Casimir inequalities for the spin-½ Heisenberg strip of corner-sharing triangles with pendant spins

Each cell n ∈ ℤ has spins aₙ, bₙ and cₙ of length ½ (ħ = 1), and

H = Σₙ [4 (aₙ·bₙ + bₙ·aₙ₊₁) + 6 aₙ·aₙ₊₁ + bₙ·cₙ].

Bound the ground-state energy per cell, e, in exact rationals by adding angular momenta.

Bounds and percentage ranges are rounded outwards (lower ends down, upper ends up). The gap and percentages come from the printed bounds.

Averaged over n, let x = ⟨aₙ·bₙ + bₙ·aₙ₊₁⟩/2, y = ⟨aₙ·aₙ₊₁⟩ and z = ⟨bₙ·cₙ⟩, so that e = 8x + 6y + z. A block here is two groups of spins, with one coupling inside each and one between them. The pairs in a group of total length A add up to [A(A + 1) − Σs(s + 1)]/2, and groups of lengths A ≥ B have a scalar product in [−B(A + 1), AB]. A block's lowest level, averaged over its images under the lattice's symmetries, is a linear inequality on the means, and a linear program combines these.

Single bonds give x ≥ −3/4, y ≥ −3/4 and z ≥ −3/4, so e ≥ −6 − 9/2 − 3/4 = −45/4 = −11.25.

Blocks of three spins:
- (a₁ + b₁ + a₂)² ≥ 3/4 (spin ½ or more) puts its three pairs' sum at or above (3/4 − 3×3/4)/2, so 2x + y ≥ −3/4 (the last optimum had −9/4).
- a₂·(a₁ + a₃) ≥ −½×(1 + 1), so y ≥ −1/2 (was −3/4).
Then e = 4(2x + y) + 2y + z ≥ −3 − 1 − 3/4 = −19/4 = −4.75. An optimal point is x = −1/8, y = −1/2, z = −3/4. Such blocks of four, five or six gain nothing in x, y and z alone.

Bring in the uncoupled p = ⟨aₙ·cₙ + cₙ·aₙ₊₁⟩/2, which must cancel in the end:
- With a₁ + c₁ + a₂ of length ½ or 3/2, 3 b₁·(a₁ + c₁ + a₂) + a₁·c₁ + a₁·a₂ + c₁·a₂ is at least −9/4 − 3/4 = −3 or −15/4 + 3/4 = −3, so 6x + y + 3z + 2p ≥ −3.
- With a₁ + a₂ of length 0 or 1, −2 c₁·(a₁ + a₂) + a₁·a₂ is at least 0 − 3/4 = −3/4 or −1 + 1/4 = −3/4, so y − 4p ≥ −3/4.
Then e = 3(2x + y) + (1/3)(6x + y + 3z + 2p) + (5/2)y + (1/6)(y − 4p) ≥ −9/4 − 1 − 5/4 − 1/8 = −37/8 = −4.625. An optimal point is x = −1/8, y = −1/2, z = −5/8, p = 1/16.

Bring in the uncoupled q = ⟨aₙ·bₙ₊₁ + bₙ·aₙ₊₂⟩/2 and r = ⟨aₙ·aₙ₊₂⟩, which must cancel in the end:
- With a₁ + b₁ + a₃ of length ½ or 3/2, 3 a₂·(a₁ + b₁ + a₃) + a₁·b₁ + a₁·a₃ + b₁·a₃ is at least −9/4 − 3/4 = −3 or −15/4 + 3/4 = −3, so 4x + 6y + q + r ≥ −3.
- With a₁ + b₁ of length 0 or 1, −2 a₃·(a₁ + b₁) + a₁·b₁ is at least 0 − 3/4 = −3/4 or −1 + 1/4 = −3/4, so x − 2q − 2r ≥ −3/4.
Then e = (3/2)(2x + y) + (1/3)(6x + y + 3z + 2p) + (2/3)(4x + 6y + q + r) + (1/3)(x − 2q − 2r) + (1/6)(y − 4p) ≥ −9/8 − 1 − 2 − 1/4 − 1/8 = −9/2 = −4.5. An optimal point is x = −3/20, y = −9/20, z = −3/5, p = 3/40, q = 3/40, r = 9/40.

All two-group blocks of up to six among seven consecutive spins (ordered a₁, b₁, c₁, a₂, …), with 13 unknowns, give e ≥ −111/25 = −4.44 from 6 inequalities, a separate certificate that is not printed. The uncoupled p, q and r were picked with hindsight, by trying subsets of the means in this program's certificate.

From above, take products of blocks in which two groups at full length are coupled to their least total spin. The projection theorem gives the moments, and a bond between blocks has their product. Periods of 1, 2 and 3 cells were searched.
- Single spins, repeated every two cells: point a₁, b₁, b₂ up and c₁, a₂, c₂ down. Then x = (2×1/4 − 2×1/4)/4 = 0, y = −1/4 and z = −1/4, so e ≤ −7/4 = −1.75.
- Pairs, repeated every cell: couple a₁ with b₁ to a singlet, so that ⟨a₁·b₁⟩ = −3/4; point c₁ up. Then x = (−3/4 + 0)/2 = −3/8, y = 0 and z = 0, so e ≤ −3.
- Up to five spins, repeated every three cells: couple a₁ with a₂ to a singlet, so that ⟨a₁·a₂⟩ = −3/4; likewise b₁ with c₁; couple b₂ + b₃ (spin 1) with c₂ + a₃ (spin 1) to a singlet, so that, for example, ⟨b₂·c₂⟩ = −1/2; point c₃ up. Then x = (4×0 − 2×1/2)/6 = −1/6, y = (−3/4 + 2×0)/3 = −1/4 and z = (−3/4 − 1/2 + 0)/3 = −5/12, so e ≤ −13/4 = −3.25.

Numerically, locally translation-invariant density matrices on 11 spins certify e ≥ −3.968 (1 s for the best cluster tried), and a matrix-product state of bond dimension 32 certifies e ≤ −3.799 (1 s). The gap between the rational bounds −111/25 (from all two-group blocks) and −13/4 is 1.19, about 31% of |e| ≈ 3.799. By the numerical bounds, the rational lower bound's own error is 39 to 54% of that gap.

The matrix-product state has x = −0.1174, y = −0.3670, z = −0.6577, p = 0.0761, q = 0.0408 and r = 0.1205 (uncertified). Its excess over −9/2 is the sum of each inequality's slack times its multiplier:

inequality | slack | multiplier | product
2x + y ≥ −3/4 | 0.1482 | 3/2 | 0.2223
6x + y + 3z + 2p ≥ −3 | 0.1077 | 1/3 | 0.0359
4x + 6y + q + r ≥ −3 | 0.4897 | 2/3 | 0.3265
x − 2q − 2r ≥ −3/4 | 0.3100 | 1/3 | 0.1033
y − 4p ≥ −3/4 | 0.0786 | 1/6 | 0.0131

These products, from the rounded means, add up to 0.7011.